Thermal correlation of the spin-½ transverse-field Ising ferromagnet on the simple cubic lattice at T = 8

The infinite simple cubic lattice has a site at each integer (x,y,z). Bonds join sites that differ by (1,0,0), (0,1,0) or (0,0,1). Each site has Pauli matrices X, Y, Z, and H is the sum of −XᵢXⱼ over bonds and −3 Zᵢ over sites. Bound ⟨X₁X₂⟩, where spin 1 is on the site at (0,0,0) and spin 2 is on the site at (1,0,0), in any equilibrium state at temperature T = 8 that has all of H's symmetries.

Bounds are rounded outwards (lower ones down, upper ones up), unless marked "about". Gaps come from the printed numbers.

In equilibrium no local operator a can lower the free energy, which gives the energy–entropy balance ⟨a†[H,a]⟩/T ≥ ⟨a†a⟩ ln(⟨a†a⟩/⟨aa†⟩). The right side is convex, and so at least its tangent (1 + t)⟨a†a⟩ − c⟨aa†⟩ whenever c ≥ eᵗ.

Number the nearby sites 3 = (−1,0,0), 4 = (0,1,0), 5 = (0,−1,0), 6 = (0,0,1), 7 = (0,0,−1), 8 = (2,0,0), 9 = (1,1,0), 10 = (1,−1,0), 11 = (1,0,1), 12 = (1,0,−1). Then [H, X₁] = −6iY₁ and [H, Z₁] = 2iY₁X₂ + 2iY₁X₃ + 2iY₁X₄ + 2iY₁X₅ + 2iY₁X₆ + 2iY₁X₇, and so on. Symmetry, with complex conjugation, reduces the averages needed below to m₁ = ⟨X₁X₂⟩, m₂ = ⟨Y₁Y₂⟩, m₃ = ⟨Z₁Z₂⟩, m₄ = ⟨X₂X₃⟩, m₅ = ⟨X₂X₄⟩, m₆ = ⟨Z₁⟩, m₇ = ⟨Z₁X₂X₃⟩ and m₈ = ⟨Z₁X₂X₄⟩. Each inequality is scaled to whole numbers.

For a lower bound:
a = Z₂ has ⟨a†a⟩ = 1, ⟨aa†⟩ = 1 and ⟨a†[H,a]⟩ = 12m₁, and with t = 0, c = 1 gives m₁ ≥ 0.
So m₁ ≥ 0.

For an upper bound:
a = X₁X₂ + Y₁Y₂ + Z₁Z₂ has ⟨a†a⟩ = 3 − 2m₁ − 2m₂ − 2m₃, ⟨aa†⟩ = 3 − 2m₁ − 2m₂ − 2m₃ and ⟨a†[H,a]⟩ = 40m₁ − 8m₄ − 32m₅, and with t = 0, c = 1 gives 5m₁ − m₄ − 4m₅ ≥ 0.
a = X₂ − iY₂ − X₁Z₂ has ⟨a†a⟩ = 3 + 2m₁ + 2m₆, ⟨aa†⟩ = 3 − 2m₁ − 2m₆ and ⟨a†[H,a]⟩ = 16 + 30m₁ + 6m₂ + 4m₄ + 16m₅ + 20m₆ + 2m₇ + 8m₈, and with t = 3/2, c = 9/2 gives 32 − 41m₁ + 3m₂ + 2m₄ + 8m₅ − 46m₆ + m₇ + 4m₈ ≥ 0.
a = Z₂ + iX₁Y₂ − iY₁X₂ − Z₁ has ⟨a†a⟩ = 4 + 4m₁ + 4m₂ − 4m₃, ⟨aa†⟩ = 4 − 4m₁ − 4m₂ − 4m₃ and ⟨a†[H,a]⟩ = 8 + 48m₁ + 8m₂ − 8m₃ + 8m₄ + 32m₅, and with t = 3/2, c = 9/2 gives 9 − 22m₁ − 27m₂ − 9m₃ + m₄ + 4m₅ ≥ 0.
a = Z₂ + iX₁Y₂ + iY₁X₂ + Z₁ has ⟨a†a⟩ = 4 + 4m₁ − 4m₂ + 4m₃, ⟨aa†⟩ = 4 − 4m₁ + 4m₂ + 4m₃ and ⟨a†[H,a]⟩ = 8 + 48m₁ − 8m₂ + 8m₃ + 8m₄ + 32m₅ + 48m₆, and with t = 3/2, c = 9/2 gives 9 − 22m₁ + 27m₂ + 9m₃ + m₄ + 4m₅ + 6m₆ ≥ 0.
Added with weights 18, 1, 8, 8, these make 176 − 303m₁ + 3m₂ + 2m₆ + m₇ + 4m₈ ≥ 0. As no m exceeds 1 in size, m₁ ≤ 62/101, about 0.614.

Imposing this for every a on k connected sites, at 12 equally spaced t up to ±1.1, with stationarity and positive density matrices on k + 1 sites, is a semidefinite program. Gaps are relative to the last interval's midpoint, 0.201.
k | shapes of k sites | unknown averages | m₁ ≥ | m₁ ≤ | gap | time
1 | 1 | 4 | −0.002 | 0.987 | 492% | 0.08 s
2 | 1 | 20 | 0.046 | 0.483 | 217% | 0.2 s
3 | 2 | 164 | 0.062 | 0.340 | 138% | 3 s

At k = 3, the range is [−0.853, 0.853] without the balance inequalities, [0.061, 0.776] with only the negative t, [0.053, 0.346] with only the positive t, and [0.057, 0.376] with four t up to ±0.9. Leaving out stationarity gives [0.051, 0.372]. At other temperatures, with the t spaced to suit, it is [0.025, 0.039] at T = 32, [0.042, 0.103] at T = 16, [0.078, 0.719] at T = 4 and [0.078, 0.774] at T = 2.